Bounds on the magnetization curve of the spin-1/2 Heisenberg antiferromagnet on a 1/3-depleted simple cubic lattice, J = (1, 1/4, 1/3)

Spins 1/2 sit on an infinite simple cubic lattice with 1/3 of its sites removed. Its 3D cell has four sites (A1, A2, B, C), and B(1,0,0) is B shifted by (1,0,0) cells. Each cell's eight bonds form three symmetry classes:
class 1, J₁ = 1: A1–B, A1–B(1,0,0), A2–B, A2–B(−1,0,0) (making one-dimensional strands)
class 2, J₂ = 1/4: A1–A2(0,0,−1), A1–A2(1,0,−1) (making chains)
class 3, J₃ = 1/3: A1–C, A2–C(0,1,1) (making three-site paths)
H = Σ J Sᵢ·Sⱼ − h Σ Sᶻᵢ counts each bond once, with ħ = 1. Bound the ground-state energy per site e at every h ≥ 0, and the field h* at which all spins become polarized.

Decimal bounds and ranges are rounded outwards (lower ends down, upper ends up). Gaps and the trial energy's size come from the rounded bounds.

Let c₁, c₂, c₃ be the mean of ⟨S·S⟩ over each class, and m that of ⟨Sᶻ⟩, which by site letter is m = (1/2)m(A) + (1/4)m(B) + (1/4)m(C). Then e = c₁ + (1/8)c₂ + (1/6)c₃ − hm. A piece with total spin T has Tᶻ ≤ T, so any rising line under its levels, plotted against T, is an operator inequality in Tᶻ. Averaged over the piece's symmetry copies, it holds for these means in any state. S₁, S₂, … are a piece's spins as listed, and a sum of spins shares its letter with its quantum number.

The bond A1–B has levels −3/4, 1/4 at T = 0, 1, so c₁ ≥ max[−3/4, m(A) + m(B) − 3/4].
The bond A1–A2(0,0,−1) likewise gives c₂ ≥ max[−3/4, 2m(A) − 3/4].
The bond A1–C likewise gives c₃ ≥ max[−3/4, m(A) + m(C) − 3/4].
(a) On the four-arm star {B, A1, A2, A1(−1,0,0), A2(1,0,0)}, K = S₂+S₃+S₄+S₅ and T = S₁+K give S₁·K = (1/2)T(T+1) − (1/2)K(K+1) − 3/8. Its lowest level for each T is −1, −3/2, 1 at T = 1/2, 3/2, 5/2, and Tᶻ averages to 4m(A) + m(B). So
  4c₁ ≥ max[−3/2, 10m(A) + (5/2)m(B) − 21/4].
(b) On the square {A1, A2(1,0,0), B, B(1,0,0)} (opposite corners first), K = S₁+S₂, L = S₃+S₄ and T = K+L give K·L = (1/2)T(T+1) − (1/2)L(L+1) − (1/2)K(K+1). Its lowest level for each T is −2, −1, 1 at T = 0, 1, 2, and Tᶻ averages to 2m(A) + 2m(B). So
  4c₁ ≥ max[−2, 2m(A) + 2m(B) − 2, 4m(A) + 4m(B) − 3].
(c) On the five-arm star {A1, B, C, A2(0,0,−1), B(1,0,0), A2(1,0,−1)}, K = S₂+…+S₆ and T = S₁+K give S₁·K = (1/2)T(T+1) − (1/2)K(K+1) − 3/8. Its lowest level for each T is −3/4, −5/4, −7/4, 5/4 at T = 0, 1, 2, 3, and Tᶻ averages to 3m(A) + 2m(B) + m(C). So
  2c₁ + 2c₂ + c₃ ≥ max[−7/4, 9m(A) + 6m(B) + 3m(C) − 31/4].

Minimizing e under these, with c₁ ≤ 1/4, c₂ ≤ 1/4, c₃ ≤ 1/4, |m(A)| ≤ 1/2, |m(B)| ≤ 1/2 and |m(C)| ≤ 1/2, gives a broken line:
h | optimal c₁, c₂, c₃ | optimal m(A), m(B), m(C) | e ≥
0 to 5/12 | −3/8, −1/8, −3/4 | 5/16, −1/16, −5/16 | −33/64 − (1/16)h
5/12 to 5/3 | −3/8, −9/20, −1/10 | 3/20, 1/10, 1/2 | −43/96 − (9/40)h
5/3 to 85/42 | −3/8, 1/12, 1/6 | 5/12, −1/6, 1/2 | −97/288 − (7/24)h
85/42 to 65/18 | −1/4, 1/20, 3/20 | 2/5, 1/10, 1/2 | −7/32 − (7/20)h
above 65/18 | 1/4, 1/4, 1/4 | 1/2, 1/2, 1/2 | 31/96 − (1/2)h
As e is concave in h, and its slope is at least −1/2, only the corners need proof, each by a positive combination of the inequalities:
  h = 0: e = (5/48)c₃ + (7/8)c₁ + (1/16)(2c₁ + 2c₂ + c₃) ≥ −5/64 − 21/64 − 7/64 = −33/64
  h = 5/12: e = (5/48)(c₃ − m(A) − m(C)) + (2/3)c₁ + (5/48)(2c₁ − m(A) − m(B)) + (1/16)(2c₁ + 2c₂ + c₃) ≥ −5/64 − 1/4 − 5/48 − 7/64 = −13/24
  h = 5/3: e = (1/4)(−m(C)) + (1/8)(c₂ − 2m(A)) + (1/6)(c₃ − m(A) − m(C)) + (1/6)c₁ + (5/12)(2c₁ − m(A) − m(B)) ≥ −1/8 − 3/32 − 1/8 − 1/16 − 5/12 = −79/96
  h = 85/42: e = (19/56)(−m(C)) + (1/8)(c₂ − 2m(A)) + (1/6)(c₃ − m(A) − m(C)) + (1/168)(8c₁ − 20m(A) − 5m(B)) + (10/21)(2c₁ − m(A) − m(B)) ≥ −19/112 − 3/32 − 1/8 − 1/16 − 10/21 = −89/96
  h = 65/18: e = (53/72)(−m(C)) + (20/27)(c₁ − m(A) − m(B)) + (1/8)(c₂ − 2m(A)) + (1/6)(c₃ − m(A) − m(C)) + (7/216)(8c₁ − 20m(A) − 5m(B)) ≥ −53/144 − 5/9 − 3/32 − 1/8 − 49/144 = −427/288

Trial states give upper bounds. In the cone state the spins have azimuth 0° at A1, 0° at A2, 180° at B, 180° at C, advancing by 0°, 180° and 180° per cell along the axes, and one polar angle θ. So e ≤ −(31/96) sin²θ + (31/96) cos²θ − (1/2)h cos θ, which is least at cos θ = (12/31)h, up to 1.
State 1 has B down and the rest up: c₁ = −1/4, c₂ = 1/4, c₃ = 1/4 and m = 1/4, so e ≤ −17/96 − (1/4)h.
State 2 has all spins up: c₁ = 1/4, c₂ = 1/4, c₃ = 1/4 and m = 1/2, so e ≤ 31/96 − (1/2)h.

The pieces are added one at a time below. Gaps are relative to 0.322, the size of the trial energy at h = 0. The last column is what the inequalities allow once e is at most the trial energy, before that is rounded.
h | e ≥ from bonds | with (a) | with (b) | with (c) | e ≤ | gap | m over its saturated value
0 | −0.969 | −0.594 | −0.594 | −0.516 | −0.322 (cone) | 60% | ≤ 0.60
1 | −1.011 | −0.730 | −0.698 | −0.673 | −0.427 (state 1) | 76% | ≤ 0.81
2 | −1.178 | −0.980 | −0.921 | −0.921 | −0.710 (cone) | 66% | 0.21 to 0.96
3 | −1.428 | −1.292 | −1.269 | −1.269 | −1.177 (state 2) | 29% | 0.53 to 1.00

Above h = 65/18 the lower bound equals the polarized state's energy, so h* ≤ 65/18. The cone is lower than that state up to h = 31/12. Small tilts εu, with u = −5, −5, 8, 1 on A1, A2, B, C and reversed with each step along the second or third axis, do better. As Σ(uᵢ − uⱼ)² is 676, 200 and 72 by class, they change a cell's energy by ε²/2 times hΣSᵢuᵢ² − ΣJSᵢSⱼ(uᵢ − uⱼ)² = (115/2)h − 375/2, which is negative for h < 75/23. So 3.260 ≤ h* ≤ 3.612.